Seven quantum particles joined as a network of 12 bonds: bounds from springs

Seven distinguishable particles of mass 1 move in the two-dimensional continuum at zero total momentum. They are bonded along 12, 13, 16, 23, 24, 25, 27, 36, 45, 46, 47, 56, and H = Σpᵢ²/2mᵢ + Σ_bonds v(r), with ħ = 1. Bound the ground-state energy E for v = ln r and v = r⁴.

Bounds are rounded outwards (lower ones down, upper ones up), and the constants in their formulas in the safe direction; error margins can move even an exact value by one in its last digit. Percentages come from the printed numbers.

If the kinetic energy is at least Σap², with each p conjugate to its bond, then E is at least the sum of the lowest levels e(a) of ap² + v. The naive split divides each particle's 1/2m equally among its bonds. Any springs kr²/2 on the bonds give a split that wastes nothing: if their ground state has ⟨r²⟩ = D on a bond, then a = kD²/2 and p = Σₗ⟨rₗ·r⟩pₗ/⟨r²⟩ (optimized Hall–Post). In the tables D, a and e are rounded down in turn, and sums count each bond of a row. For k = 1 the normal modes' z = ω² solve (z − 4)(z − 5)(z² − 6z + 7)(z² − 9z + 16) = 0, and are 1.59, 2.44, 4, 4.41, 5, 6.56, so Σω = ΣD ≈ 11.72.
bonds | naive a | D | a
12, 23 | 1/6 + 1/10 = 4/15 | 0.96076 | 0.46152
13 | 1/6 + 1/6 = 1/3 | 0.99999 | 0.49999
16, 36 | 1/6 + 1/8 = 7/24 | 0.97911 | 0.47932
24 | 1/10 + 1/8 = 9/40 | 0.88070 | 0.38781
25 | 1/10 + 1/6 = 4/15 | 0.95121 | 0.45240
27 | 1/10 + 1/4 = 7/20 | 1.04825 | 0.54941
45 | 1/8 + 1/6 = 7/24 | 0.96411 | 0.46475
46 | 1/8 + 1/8 = 1/4 | 0.94575 | 0.44722
47 | 1/8 + 1/4 = 3/8 | 1.06702 | 0.56926
56 | 1/6 + 1/8 = 7/24 | 0.98262 | 0.48277

For v = ln r, scaling gives e(a) ≥ 0.526508 + (ln a)/2. The best springs obey k ∝ 1/D, solved by iteration (0.05 s) and rounded.
bond | naive e | e at k = 1 | tuned k | D | a | e
12 (×2) | −0.1344 | 0.13989 | 0.9 | 1.01625 | 0.46474 | 0.14336
13 | −0.0228 | 0.17992 | 0.86 | 1.06904 | 0.49142 | 0.17127
16 (×2) | −0.0896 | 0.15881 | 0.88 | 1.04118 | 0.47698 | 0.15636
24 | −0.2194 | 0.05288 | 1 | 0.91784 | 0.42121 | 0.09419
25 | −0.1344 | 0.12991 | 0.92 | 0.99695 | 0.45719 | 0.13517
27 | 0.0015 | 0.22705 | 0.79 | 1.16277 | 0.53405 | 0.21287
45 | −0.0896 | 0.14338 | 0.91 | 1.01064 | 0.46473 | 0.14335
46 | −0.1667 | 0.12415 | 0.93 | 0.99078 | 0.45646 | 0.13438
47 | 0.0360 | 0.24479 | 0.77 | 1.18785 | 0.54323 | 0.22139
56 | −0.0896 | 0.16240 | 0.88 | 1.03855 | 0.47457 | 0.15383
Summing over bonds gives E ≥ −1.1330 (naive), 1.86188 (k = 1) and 1.86589 (tuned k). Parabolas α + 1.19 kr²/2 that touch v lie above it, so envelope theory gives Σα + Σω ≤ −6.2975 + 11.0045 × √1.19, and E ≤ 5.7070. A Gaussian with variances sD has ⟨H⟩ ≤ 2.7512/s + 6 ln s + 0.92213, so E ≤ 2.2438 at s = 0.459. Write it as exp(−ρ²/4s). Any function of this hyperradius ρ sees at most −0.91707∇² + 12 ln ρ − 13.473 in 12 dimensions, the operator that reproduces those terms, so E ≤ 2.1628.
Thus 1.86589 ≤ E ≤ 2.1628. Relative to ⟨T⟩ = 6, the three splits fall short by 55%, 5.0% and 4.9%, and the envelope misses by 59%. Tuning the springs closes 1% of the gap left at k = 1.

For v = r⁴, scaling gives e(a) ≥ 2.34482 a^(2/3). The best springs obey k ∝ D, solved by iteration (0.06 s) and rounded.
bond | naive e | e at k = 1 | tuned k | D | a | e
12 (×2) | 0.971 | 1.40034 | 0.92 | 0.99849 | 0.45861 | 1.39445
13 | 1.127 | 1.47712 | 0.95 | 1.03142 | 0.50531 | 1.48758
16 (×2) | 1.031 | 1.43612 | 0.94 | 1.01207 | 0.48141 | 1.44029
24 | 0.867 | 1.24696 | 0.85 | 0.92428 | 0.36307 | 1.19335
25 | 0.971 | 1.38184 | 0.92 | 0.99055 | 0.45134 | 1.37968
27 | 1.164 | 1.57292 | 0.99 | 1.06318 | 0.55952 | 1.59215
45 | 1.031 | 1.40687 | 0.93 | 1.00291 | 0.46771 | 1.41284
46 | 0.930 | 1.37127 | 0.91 | 0.98622 | 0.44254 | 1.36168
47 | 1.219 | 1.61058 | 1 | 1.08019 | 0.58340 | 1.63714
56 | 1.031 | 1.44301 | 0.94 | 1.01782 | 0.48690 | 1.45122
Summing over bonds gives E ≥ 12.344 (naive), 17.18349 (k = 1) and 17.18512 (tuned k). Parabolas α + 2.65 kr²/2 that touch v lie below it, so envelope theory gives Σα + Σω ≥ −4.604 + 11.336 × √2.65, and E ≥ 13.849. A Gaussian with variances sD has ⟨H⟩ ≤ 2.8342/s + 98.029 s², so E ≤ 17.452 at s = 0.244. Functions of its hyperradius see at most −0.94474∇² + 0.58351 ρ⁴ in 12 dimensions, so E ≤ 17.371.
Thus 17.18512 ≤ E ≤ 17.371. Relative to the best upper bound, the three splits fall short by 29%, 1.1% and 1.1%, and the envelope misses by 20%. Tuning the springs closes under 1% of the gap left at k = 1.